Nucleation of superconductivity in a film in a reversing magnetic field

The linearized Ginzburg–Landau operator H = −∂²/∂x² + (−i∂/∂y − A(x))² + V(x) acts in the continuum strip, with ∂ψ/∂x = ½ψ at x = 0 and ∂ψ/∂x = 0 at x = 2. The field B = A′ is 1 for 0 < x < 1 and −2 for 1 < x < 2, and A(0) = 0. V is −0.5 for 0 < x < 1, and otherwise 0. Enclose E, the bottom of the spectrum.

Bounds are rounded outwards (lower ones down, upper ones up), and the least values of G and the parabolas' minima are rounded down. Gaps come from the printed numbers.

Here A = x and −2x + 3 in turn. For ψ = e^(iky)f(x), the potential for f is (A − k)² + V, with lowest level E(k).

From above, take f = 21 + 8x − 4x² on 0 < x < 2.
x | ∫f² | ∫f′² | ∫Af² | ∫A²f²
0 to 1 | 8423/15 | 64/3 | 8891/30 | 21191/105
1 to 2 | 8423/15 | 64/3 | 156/5 | 6417/35
The best k is ⟨A⟩ ≈ 0.2917, with energy 0.0380 + 0.3430 − 0.0851 − 0.0537 (the last from V and the boundary), so E ≤ 0.243.

At k = 0.3, for any continuous F, expanding ∫(f′ + Ff)² ≥ 0 bounds E(k) by the least of G = F′ − F² + (A − 0.3)² + V.
x | F | G | least
0 to 0.25 | −0.5 + 0.72x | 0.06 + 0.12x + 0.4816x² | 0.060
0.25 to 0.5 | −0.49 + 0.68x | 0.0299 + 0.0664x + 0.5376x² | 0.080
0.5 to 0.75 | −0.43 + 0.56x | −0.0349 − 0.1184x + 0.6864x² | 0.077
0.75 to 1 | −0.28 + 0.36x | −0.1284 − 0.3984x + 0.8704x² | 0.062
1 to 1.25 | 0.04 + 0.04x | 7.3284 − 10.8032x + 3.9984x² | 0.071
1.25 to 1.5 | −0.01 + 0.08x | 7.3699 − 10.7984x + 3.9936x² | 0.070
1.5 to 1.75 | 0.11 | 7.2779 − 10.8x + 4x² | 0.077
1.75 to 2 | 1.09 − 0.56x | 5.5419 − 9.5792x + 3.6864x² | 0.067
The boundary terms have the right sign, as F(0) = −0.5 ≥ −0.5 and F(2) = −0.03 ≤ 0, so E(0.3) ≥ 0.060, against an uncertified estimate of 0.229.

A ranges from −1 to 1, and beyond those k the potential only rises. In between, E(k) − k² is a minimum of functions linear in k, so it's concave and lies above its chords. Fine step potentials bound E(k) at each node:
k | E(k) ≥ | parabola below E back to the last node (rounded) | its minimum
−1 | 1.563 | – | –
0.2 | 0.239 | k² − 0.3033k + 0.2597 | 0.236 at 0.15
0.4 | 0.235 | k² − 0.6200k + 0.3230 | 0.226 at 0.31
1 | 0.634 | k² − 0.7350k + 0.3690 | 0.235 at 0.4
The weakest stretch, 0.2 to 0.4, gives E ≥ 0.226.

Finite elements at k = 0.313 give E ≤ 0.22920. Adding nodes where the bound is weakest, with each E(k) bounded to five places:
nodes | weakest k | lower | gap/max abs(B) | seconds
2 | 0.23 | 0.04 | 0.095 | 0.05
4 | 0.31 | 0.2274 | 9.0e-4 | 0.08
6 | 0.30 | 0.22907 | 6.5e-5 | 0.1
With 6 nodes, the parabolas stay above the unrounded upper bound outside [0.2, 0.33], so any minimizing k lies there.

At k = 0.313, ⟨x⟩ ≈ 0.95, ⟨(A − k)²⟩ ≈ 0.243 and E″ ≈ 1.7, and the regions hold 0.5447 and 0.4553 of the state (uncertified).